Casimir bounds for a Heisenberg magnet on a graph of seven sites and twelve bonds

Site i has spin sᵢ and spin vector Sᵢ (ħ = 1). Enclose the lowest eigenvalue E₀ of
  (a) H = 2S₁·S₂ + 2S₁·S₃ + 3S₂·S₃ + 3S₂·S₄ + 3S₂·S₅ + 3S₃·S₄ + 3S₃·S₅ + 2S₃·S₆ + 2S₃·S₇ + 3S₄·S₅ + 2S₄·S₇ + 2S₅·S₆, with all spins 1/2
  (b) H = 5S₁·S₂ + S₁·S₃ + S₂·S₃ + S₂·S₄ + S₂·S₅ + S₃·S₄ + S₃·S₅ + S₃·S₆ + S₃·S₇ + S₄·S₅ + 5S₄·S₇ + 5S₅·S₆, with all spins 1

Bounds are rounded outwards (lower ones down, upper ones up). Percentages come from the rounded numbers as printed.

(a) Giving each term its own lowest eigenvalue, E₀ ≥ −45/2. Larger blocks can do better, and the addition of angular momenta solves some of them.

If the spins of two groups of sites add up to p ≥ q, the scalar product of their spin vectors is at least −q(p + 1). Allowing stars (a site with some of its neighbours), write H as the sum of the left sides in
  (1/2)S₁·(S₂ + S₃) ≥ −(1/2)·(1/2)·2 = −1/2
  (3/2)S₂·(S₁ + S₃ + S₄ + S₅) ≥ −(3/2)·(1/2)·3 = −9/4
  (3/2)S₃·(S₁ + S₂ + S₄ + S₅ + S₆ + S₇) ≥ −(3/2)·(1/2)·4 = −3
  (3/2)S₄·(S₂ + S₃ + S₅ + S₇) ≥ −9/4
  (3/2)S₅·(S₂ + S₃ + S₄ + S₆) ≥ −9/4
  (1/2)S₆·(S₃ + S₅) ≥ −1/2
  (1/2)S₇·(S₃ + S₄) ≥ −1/2
The shared terms add up: 1/2 + 3/2 = 2 for S₁·S₂, S₁·S₃; 3/2 + 3/2 = 3 for S₂·S₃, S₂·S₄, S₂·S₅, S₃·S₄, S₃·S₅, S₄·S₅; 3/2 + 1/2 = 2 for S₃·S₆, S₃·S₇, S₄·S₇, S₅·S₆. So E₀ ≥ −45/4 = −11.25.

Over all pairs of a group with total spin S, Σ Sᵢ·Sⱼ = [S(S+1) − Σ sᵢ(sᵢ+1)]/2. Allowing fully connected groups, write H as the sum of the left sides in
  2[S₁·S₂ + S₁·S₃ + S₂·S₃] ≥ 2(3/4 − 3·(3/4))/2 = −3/2
  S₂·S₃ + S₂·S₄ + S₂·S₅ + S₃·S₄ + S₃·S₅ + S₄·S₅ ≥ (0 − 4·(3/4))/2 = −3/2
  2[S₂·S₄ + S₂·S₅ + S₄·S₅] ≥ −3/2
  2[S₃·S₄ + S₃·S₇ + S₄·S₇] ≥ −3/2
  2[S₃·S₅ + S₃·S₆ + S₅·S₆] ≥ −3/2
Here 2 + 1 = 3 for S₂·S₃; 1 + 2 = 3 for S₂·S₄, S₂·S₅, S₃·S₄, S₃·S₅, S₄·S₅. So E₀ ≥ −15/2 = −7.5. Allowing bipartite blocks (two groups with every bond between them) gains nothing.

For an upper bound, take 4a + 2b − c + d, where a = (1,2)(3,6)(4,5), b = (1,2)(3,5)(6,7), c = (2,4)(3,5)(6,7), d = (1,3)(2,5)(6,7) are products of singlets (↑↓ − ↓↑)/√2, with the free spin up. Between two of them, Sᵢ·Sⱼ is −3/4 or 3/4 times the overlap if their bonds link i to j in an odd or even number of steps, and otherwise 0. So
  ⟨a|H|a⟩ = (3/4)(−2 − 2 − 3) = −21/4
  ⟨a|b⟩ = −1/4, ⟨a|H|b⟩ = (−3/16)(−2 + 3 − 3 − 2 + 2 − 3 + 2 + 2) = 3/16
  ⟨a|c⟩ = 1/8, ⟨a|H|c⟩ = (3/32)(−2 + 2 − 3 − 3 + 3 + 3 − 3 − 2 + 2 − 3 + 2 + 2) = −3/16
  ⟨a|d⟩ = −1/8, ⟨a|H|d⟩ = (−3/32)(−2 − 2 + 3 + 3 − 3 + 3 − 3 − 2 + 2 − 3 + 2 + 2) = 0
  ⟨b|H|b⟩ = (3/4)(−2 − 3) = −15/4
  ⟨b|c⟩ = −1/2, ⟨b|H|c⟩ = (−3/8)(−2 − 3 − 3) = 3
  ⟨b|d⟩ = 1/2, ⟨b|H|d⟩ = (3/8)(−2 − 2 + 3 − 3 − 3) = −21/8
  ⟨c|H|c⟩ = (3/4)(−3 − 3) = −9/2
  ⟨c|d⟩ = −1/4, ⟨c|H|d⟩ = (−3/16)(−2 − 2 + 3 − 3 − 3 − 3 − 3 + 3) = 15/8
  ⟨d|H|d⟩ = (3/4)(−2 − 3) = −15/4
and ⟨H⟩ = [16·(−21/4) + 16·(3/16) − 8·(−3/16) + 4·(−15/4) − 4·3 + 4·(−21/8) − 9/2 − 2·(15/8) − 15/4]/[16 + 16·(−1/4) − 8·(1/8) + 8·(−1/8) + 4 − 4·(−1/2) + 4·(1/2) + 1 − 2·(−1/4) + 1] = −258/41 ≤ −6.2926.

Hence −7.5 ≤ E₀ ≤ −6.2926, a gap of 19% of the trial energy's depth below the spectrum's mean (at 0). Numerically (uncertified) E₀ ≈ −6.3758, so the lower bound has 93% of the slack.

(b) Term by term, E₀ ≥ −48.

Allowing stars, write H as the sum of the left sides in
  3S₁·S₂ ≥ −3·1·2 = −6
  3S₄·S₇ ≥ −6
  3S₅·S₆ ≥ −6
  S₁·(S₂ + S₃) ≥ −1·3 = −3
  (1/2)S₂·(S₁ + S₃) ≥ −(1/2)·1·3 = −3/2
  (1/2)S₂·(S₁ + S₃ + S₄ + S₅) ≥ −(1/2)·1·5 = −5/2
  (1/2)S₄·(S₃ + S₇) ≥ −3/2
  (1/2)S₄·(S₂ + S₃ + S₅ + S₇) ≥ −5/2
  (1/2)S₅·(S₃ + S₆) ≥ −3/2
  (1/2)S₅·(S₂ + S₃ + S₄ + S₆) ≥ −5/2
  S₆·(S₃ + S₅) ≥ −3
  S₇·(S₃ + S₄) ≥ −3
Here 3 + 1 + 1/2 + 1/2 = 5 for S₁·S₂; 3 + 1/2 + 1/2 + 1 = 5 for S₄·S₇, S₅·S₆; 1/2 + 1/2 = 1 for S₂·S₃, S₂·S₄, S₂·S₅, S₃·S₄, S₄·S₅, S₃·S₅. So E₀ ≥ −39.

Allowing fully connected groups, write H as the sum of the left sides in
  (7/2)S₁·S₂ ≥ −(7/2)·1·2 = −7
  (7/2)S₄·S₇ ≥ −7
  (7/2)S₅·S₆ ≥ −7
  (1/2)S₂·(S₁ + S₄ + S₅) ≥ −(1/2)·1·4 = −2
  (1/2)S₄·(S₂ + S₅ + S₇) ≥ −2
  (1/2)S₅·(S₂ + S₄ + S₆) ≥ −2
  S₁·S₂ + S₁·S₃ + S₂·S₃ ≥ (0 − 3·2)/2 = −3
  S₃·S₄ + S₃·S₇ + S₄·S₇ ≥ −3
  S₃·S₅ + S₃·S₆ + S₅·S₆ ≥ −3
Here 7/2 + 1/2 + 1 = 5 for S₁·S₂, S₄·S₇, S₅·S₆; 1/2 + 1/2 = 1 for S₂·S₄, S₂·S₅, S₄·S₅. So E₀ ≥ −36. Allowing bipartite blocks gains nothing.

For an upper bound, take the state with
  the singlets S₁·S₂ = S₄·S₇ = S₅·S₆ = −2
  S₃ᶻ = 1
A bond between separate factors of the state gives ⟨Sᵢᶻ⟩⟨Sⱼᶻ⟩. This gives ⟨H⟩ = 5·(−2) + 5·(−2) + 5·(−2) = −30.

Hence −36 ≤ E₀ ≤ −30, a gap of 20% of the trial energy's depth below the spectrum's mean (at 0). Numerically E₀ ≈ −30.3607, so the lower bound has 94% of the slack.